Young-diagram inequalities for an SU(3) strip with four sites, one pentagon and one pendant site per cell

For each n ∈ ℤ, the sites aₙ, bₙ, cₙ and dₙ have three states (colours), P swaps two sites, and

H = Σₙ [P(aₙ, bₙ) + P(aₙ, cₙ) + P(cₙ, aₙ₊₁) + P(bₙ, bₙ₊₁) + P(cₙ, dₙ)].

Bound the ground-state energy per cell, e, in exact rationals.

Bounds and percentage ranges are rounded outwards (lower ends down, upper ends up), but values after ≈ are rounded to the nearest. The gap and percentages come from the printed bounds.

Averaged over n, let x = ⟨P(aₙ, bₙ)⟩, y = ⟨P(aₙ, cₙ) + P(cₙ, aₙ₊₁)⟩/2, z = ⟨P(bₙ, bₙ₊₁)⟩ and u = ⟨P(cₙ, dₙ)⟩, so that e = x + 2y + z + u. A block here is two groups of sites, with one coupling inside each and one between them. The sum P(A) of all swaps in a group equals Σ(column − row) over the boxes of its Young diagram, which has at most three rows and is written by row lengths. The swaps across are P(A; B) = P(A ∪ B) − P(A) − P(B), and α⊗β → γ gives the diagrams of A, B and A ∪ B. A block's lowest level, averaged over its images under the lattice's symmetries, is a linear inequality on the means, and a linear program combines these.

Single bonds give x ≥ −1, y ≥ −1, z ≥ −1 and u ≥ −1, so e ≥ −1 − 2 − 1 − 1 = −5. Such blocks of three gain nothing in x, y, z and u alone.

Blocks of four sites:
- P(b₁, a₂, b₃; b₂) is least for [21]⊗[1] → [211], at −2 − 0 = −2, so x + 2z ≥ −2 (the last optimum had −3).
- P(a₁, d₁, a₂; c₁) is least for [21]⊗[1] → [211], at −2 − 0 = −2, so 2y + u ≥ −2 (was −3).
Then e = (1/2)x + (1/2)(x + 2z) + (2y + u) ≥ −1/2 − 1 − 2 = −7/2 = −3.5. An optimal point is x = −1, y = −1/2, z = −1/2, u = −1. Such blocks of five or six gain nothing in x, y, z and u alone.

Bring in the uncoupled p = ⟨P(aₙ, dₙ) + P(dₙ, aₙ₊₁)⟩/2 and q = ⟨P(aₙ, aₙ₊₁)⟩, which must cancel in the end:
- P(c₁, d₁, b₂, c₂, d₂; a₂) is least for [32]⊗[1] → [321], at 0 − 2 = −2, tied with [41]⊗[1] → [411], so x + 2y + 2p ≥ −2.
- P(a₁, b₂; b₁, a₂) is least for [11]⊗[2] → [211], at −2 + 1 − 1 = −2, tied with [2]⊗[11] → [211] and [2]⊗[2] → [22], so 2x + z + q ≥ −2.
- 3P(a₁, d₁, a₂; c₁) − P(a₁, d₁, a₂) is least for [21]⊗[1] → [211], at 3(−2 − 0) − 0 = −6, tied with [3]⊗[1] → [31], so 6y + 3u − 2p − q ≥ −6.
Then e = (1/5)(x + 2y + 2p) + (2/5)(x + 2z) + (1/5)(2x + z + q) + (1/5)(2y + u) + (1/5)(6y + 3u − 2p − q) + (1/5)u ≥ −2/5 − 4/5 − 2/5 − 2/5 − 6/5 − 1/5 = −17/5 = −3.4. An optimal point is x = −4/5, y = −1/2, z = −3/5, u = −1, p = −1/10, q = 1/5.

All two-group blocks of up to six among nine consecutive sites (ordered a₁, b₁, c₁, d₁, a₂, …), with 22 unknowns, give e ≥ −3.3158 from 15 inequalities, a separate certificate that is not printed. The uncoupled p and q were picked with hindsight, by trying subsets of the means in this program's certificate.

From above, take products of antisymmetrized blocks. A swap is −1 inside one, and between blocks its mean is the chance of equal colours. Periods of 1, 2 and 3 cells were searched.
- Single sites, repeated every two cells: give colour 1 to a₁, d₁, a₂, d₂, colour 2 to b₁, c₁, c₂ and colour 3 to b₂. Then x = 0, y = 0, z = 0 and u = 0, so e ≤ 0.
- Pairs, repeated every three cells: antisymmetrize b₁b₂ in colours {1, 2}, c₁d₁ in colours {1, 2}, c₂d₂ in colours {1, 2}, a₃b₃ in colours {1, 3} and c₃d₃ in colours {1, 2}; give colour 3 to a₁, a₂. Then x = (2×0 − 1)/3 = −1/3, y = (4×0 + 2×1/4)/6 = 1/12, z = (−1 + 2×1/4)/3 = −1/6 and u = −1, so e ≤ −4/3 ≈ −1.3333.
- Up to three sites, repeated every three cells: antisymmetrize b₁b₂b₃ in a singlet, c₁d₁a₂ in a singlet, c₂d₂a₃ in a singlet and c₃d₃a₄ in a singlet. Then x = 1/3, y = (3×1/3 − 3×1)/6 = −1/3, z = (−2×1 + 1/3)/3 = −5/9 and u = −1, so e ≤ −17/9 ≈ −1.8889.

Numerically, weighted clusters of 9 sites certify e ≥ −3.002 (0.4 s for the best cluster tried), and a matrix-product state of bond dimension 32 certifies e ≤ −2.616 (3 s). The gap between the rational bounds −3.3158 (from all two-group blocks) and −17/9 is 1.427, about 33% of the best upper bound's depth below the infinite-temperature energy of 5/3. By the numerical bounds, the rational lower bound's own error is 21 to 50% of that gap.

The matrix-product state has x = −0.590, y = −0.367, z = −0.397, u = −0.895, p = −0.032 and q = 0.550 (uncertified). Its excess over −17/5, which includes its own error, is the sum of each inequality's slack times its multiplier:

inequality | slack | multiplier | product
x + 2y + 2p ≥ −2 | 0.612 | 1/5 | 0.122
x + 2z ≥ −2 | 0.616 | 2/5 | 0.246
2x + z + q ≥ −2 | 0.973 | 1/5 | 0.195
2y + u ≥ −2 | 0.371 | 1/5 | 0.074
6y + 3u − 2p − q ≥ −6 | 0.627 | 1/5 | 0.125
u ≥ −1 | 0.105 | 1/5 | 0.021

These products, from the rounded means, add up to 0.783.

With coupling J on the u bonds, e = x + 2y + z + Ju. Keep to coupled pairs. Other blocks then matter too:
- P(c₁, b₂, c₂; a₂) is least for [21]⊗[1] → [211], at −2 − 0 = −2, so x + 2y ≥ −2.

J | optimal x, y, z, u | e ≥
0 to 1/2 | 0, −1, −1, 0 | −3
1/2 to 4 | −1, −1/2, −1/2, −1 | −5/2 − J